A Delsarte–Yudin test of the harmonic frame {0, 1, 2, 5, 8, 10} modulo 16 as a ground state of −ln r on ℂP⁵

N = 16 pure states of a system with 6 levels act as classical particles. Unit vectors x and y have the distance r = √(1 − |⟨x,y⟩|²). The energy E sums −ln r over all 120 pairs, and E₀ is its minimum. The candidate is the states with amplitudes ω^(ja)/√6, where ω = exp(2πi/16), a runs over 0, 1, 2, 5, 8, 10, and j = 0, …, 15.

Bounds are rounded outwards (lower ones down, upper ones up). Unlike other decimals, differences from a bound (also as percentages) use its printed value.

Among the a, the differences 1, 2, …, 8 modulo 16 occur 2, 2, 2, 1, 2, 2, 2, 4 times. So |Σ ω^(ja)|² = 2, 8, 2, 4, 2, 8, 2, 4 for j = 1, …, 8, and dividing by 36 gives the squared overlaps.

With t = |⟨x,y⟩|², a pair has f(t) = −½ ln(1 − t). The zonal polynomials of ℂP⁵ are P₁ = (6t − 1)/5, P₂ = (28t² − 14t + 1)/15, P₃ = (120t³ − 108t² + 24t − 1)/35, P₄ = (495t⁴ − 660t³ + 270t² − 36t + 1)/70, P₅ = (2002t⁵ − 3575t⁴ + 2200t³ − 550t² + 50t − 1)/126, … Decimals are calculated from unrounded values, and then rounded.
t | partners n | f | P₁ | P₂ | P₃ | P₄ | P₅
1/18 | 8 | 0.028579 | −2/15 | 5/243 | 1/1701 | −3209/816480 | 0.0033689
1/9 | 3 | 0.058892 | −1/15 | −17/1215 | 121/8505 | −181/25515 | 8039/3720087
2/9 | 4 | 0.12566 | 1/15 | −59/1215 | 11/1215 | 31/7290 | −4555/1062882
So E/N = ½ Σ n f = 0.45397. The candidate's structure factors S_k = 1 + Σ n P_k are S₁ = 0, S₂ = 376/405, S₃ = 1024/945, S₄ = 27/28, S₅ = 1.0163, so it's a 1-design. Any configuration's S_k are sums of squares, and for h = Σ c_k P_k,
2E/N = 16c₀ − h(1) + Σ n (f − h) + Σ_(k≥1) c_k S_k.
A bound needs h ≤ f and c₁, c₂, … ≥ 0.

Interpolating f at its own 1/18, 1/18, 1/9, 1/9, 2/9, 2/9 gives Newton coefficients 0.028579, 0.52941, 0.29178, 0.21662, 0.20186, 0.20301, and h = 0.099811 + 0.5793 P₁ + 0.29751 P₂ + 0.16087 P₃ + 0.063861 P₄ + 0.012777 P₅. It proves E₀/N ≥ 0.1914, and misses the candidate by (c₂S₂ + c₃S₃ + c₄S₄ + c₅S₅)/2 ≈ 0.263.

With S₁ = 0 the 15 partners have the mean t = 1/9, so Jensen's inequality suggests a tangent there. At t = 1/9, f = 0.058892 and f′ = 0.5625, so the tangent is h = 0.090142 + 0.46875 P₁. The slack f − h = (t − 1/9)² f⁽²⁾(ξ)/2 is nonnegative, like every derivative of f. Hence E₀/N ≥ (16c₀ − h(1))/2 ≈ (16 × 0.090142 − 0.55889)/2, and
0.4416 ≤ E₀/N ≤ 0.4540.

These bounds differ by 0.0124, which is 4.2% of the 0.296 saved over random positions. Of the slack, 30.5% comes from t = 1/18 and 69.5% from t = 2/9. The candidate is not a ground state: numerical descent reaches a verified E/N ≤ 0.4417, which is below the candidate's E/N by 0.0123, or 99% of the gap. So 0.4416 ≤ E₀/N ≤ 0.4417.